Sturmian bounds for He₂H₆⁹⁺ as an evenly spaced chain

Nuclei 1–8, of charges 2, 1, 1, 1, 1, 1, 1, 2, are fixed on the z axis at 0, 0.5, 1, 1.5, 2, 2.5, 3 and 3.5. An electron in ℝ³, at distances r₁, …, r₈ from them, has H = −½Δ − 2/r₁ − 1/r₂ − … − 1/r₇ − 2/r₈ in atomic units. We enclose its ground energy E.

Bounds are rounded outwards (lower ones down, upper ones up), and the ratios Mv/v up for E's lower bound and down for its upper one. Gaps and percentages of −E come from the printed bounds.

The point group D∞h makes the sites within {1,8}, {2,7}, {3,6} and {4,5} equivalent. The table gives the distances Rᵢⱼ, the potential of the other charges Zⱼ, and ⟨H⟩ (rounded up) in each nucleus's own 1s orbital. Distances, overlaps and matrices are shown rounded, but used unrounded.
site | to 1 | to 2 | to 3 | to 4 | to 5 | to 6 | to 7 | to 8 | Σ Zⱼ/Rᵢⱼ | 1s energy
1 | 0 | 0.5 | 1 | 1.5 | 2 | 2.5 | 3 | 3.5 | 5.47 | −6.86
2 | 0.5 | 0 | 0.5 | 1 | 1.5 | 2 | 2.5 | 3 | 9.23 | −6.02
3 | 1 | 0.5 | 0 | 0.5 | 1 | 1.5 | 2 | 2.5 | 8.97 | −6.31
4 | 1.5 | 1 | 0.5 | 0 | 0.5 | 1 | 1.5 | 2 | 9.00 | −6.44
Site 1 gives E ≤ −6.86, and merging all 10 units of charge gives E ≥ −50.

In the inner product of −½Δ + k²/2, k/rᵢ = Σₙ Pᵢₙ/n, where Pᵢₙ projects on the n² Sturmians of shell n about site i (hydrogen orbitals, all with exponent k). So H ≥ −k²/2 exactly when K = Σ ZᵢPᵢₙ/n is at most k (Birman–Schwinger). Past shell N, replacing 1/n by 1/(N+1) raises K and gives a lower bound on E, while replacing it by 0 gives an upper bound. As Σₙ Pᵢₙ = 1, either leaves a finite matrix.

For N = 1, K ≤ 5 + ½Σ ZᵢPᵢ₁, and that sum's nonzero eigenvalues are those of Mᵢⱼ = S(Rᵢⱼ)Zⱼ, with the overlap S(R) = (1+kR)e^(−kR). For a positive v, the top one lies between the least and greatest (Mv)ᵢ/vᵢ (Collatz–Wielandt). At k = 6.1, S(0.5) = 0.192, S(1) = 0.016, S(1.5) = 0.0011 and the rest are under 0.0005. Here are M, with its columns summed over equivalent sites, and a v:
M | 1,8 | 2,7 | 3,6 | 4,5 | v | Mv/v
1 | 2.000 | 0.192 | 0.016 | 0.001 | 2 | 2.105
2 | 0.384 | 1.000 | 0.192 | 0.017 | 1 | 1.977
3 | 0.032 | 0.192 | 1.001 | 0.208 | 1 | 1.465
4 | 0.002 | 0.017 | 0.208 | 1.192 | 1 | 1.422
So K ≤ 5 + 2.105/2 ≤ 6.1, and E ≥ −18.605.
For the upper bound, K ≥ Σ ZᵢPᵢ₁. At k = 2.85, S(0.5) = 0.583, S(1) = 0.223, S(1.5) = 0.073, S(2) = 0.022, S(2.5) = 0.0065, S(3) = 0.0018 and S(3.5) = 0.00051. Here are M, with its columns summed over equivalent sites, and a v:
M | 1,8 | 2,7 | 3,6 | 4,5 | v | Mv/v
1 | 2.001 | 0.585 | 0.229 | 0.096 | 1 | 2.911
2 | 1.170 | 1.007 | 0.606 | 0.296 | 1 | 3.078
3 | 0.458 | 0.606 | 1.073 | 0.806 | 1 | 2.943
4 | 0.192 | 0.296 | 0.806 | 1.583 | 1 | 2.876
So K reaches 2.876 ≥ 2.85, and E ≤ −4.06125.

More shells, with k tuned, give these bounds in interval arithmetic. Only functions invariant under D∞h are needed, as the ground state is positive.
N | functions | tail 10/(N+1) | lower | upper | gap/(−E) | time
1 | 4 | 5 | −18.3 | −4.2 | 165% | 40 ms
2 | 12 | 10/3 | −11.9 | −5.5 | 75% | 20 ms
3 | 24 | 5/2 | −9.89 | −6.71 | 37% | 30 ms
4 | 40 | 2 | −9.10 | −7.41 | 20% | 50 ms
6 | 84 | 10/7 | −8.67 | −8.22 | 5.3% | 60 ms
8 | 144 | 10/9 | −8.59 | −8.43 | 1.9% | 80 ms
12 | 312 | 10/13 | −8.552 | −8.520 | 0.37% | 0.2 s
16 | 544 | 10/17 | −8.547 | −8.534 | 0.15% | 0.7 s
20 | 840 | 10/21 | −8.5444 | −8.5388 | 0.066% | 1.5 s
From N = 12 to 20 the gap falls like N^−3.4. The upper bound passes site 1's −6.86 by N = 4. An uncertified Ritz calculation in 398 Gaussians gives −8.5424.

A cut only misprices the weight beyond it. Here, uncertified, are the N = 20 trial state's weights ⟨Pᵢₙ⟩ in percent, the Gaussians' ⟨1/rᵢ⟩ = −∂E/∂Zᵢ, and the same derivative of the N = 2 lower bound.
site | n=1 | 2 | 3 | 4 | 5 | 6 | n>6 | ⟨1/rᵢ⟩ | at N=2
1 | 7.3 | 10.6 | 14.2 | 15.8 | 15.4 | 12.7 | 24.0 | 0.769 | 2.69
2 | 16.7 | 16.9 | 18.5 | 14.6 | 13.0 | 8.0 | 12.3 | 1.06 | 2.06
3 | 25.7 | 24.4 | 20.8 | 10.6 | 9.3 | 3.5 | 5.7 | 1.32 | 1.60
4 | 32.0 | 28.6 | 21.5 | 7.7 | 6.3 | 0.7 | 3.2 | 1.49 | 1.48
So ⟨−½Δ⟩ ≈ −8.542 + 4×0.769 + 2×1.06 + 2×1.32 + 2×1.49 ≈ 2.3. Cutting only some sites from 20 shells to 2 drops the lower bound from −8.545 to −9.864 for {1,8} (15% of −E), −8.942 for {2,7} (4.6%), −8.799 for {3,6} (3.0%) and −8.730 for {4,5} (2.2%).

Multiplying every length by t, at N = 20, with the nuclear repulsion U ≥ 38.14/t:
t | E | gap/(−E) | E + U at least
0.25 | [−21.3733, −21.3709] | 0.011% | 131
0.5 | [−13.9028, −13.8996] | 0.023% | 62.3
0.75 | [−10.5139, −10.5097] | 0.040% | 40.3
1 | [−8.5444, −8.5388] | 0.066% | 29.5
1.25 | [−7.2465, −7.2387] | 0.11% | 23.2
1.5 | [−6.325, −6.313] | 0.19% | 19.1
2 | [−5.116, −5.086] | 0.59% | 13.9
E rises with t (Lieb–Simon), so each row's lower bound holds out to the next, starting from −50 at t = 0. That keeps E + U above He⁺'s −2 for all t ≤ 2.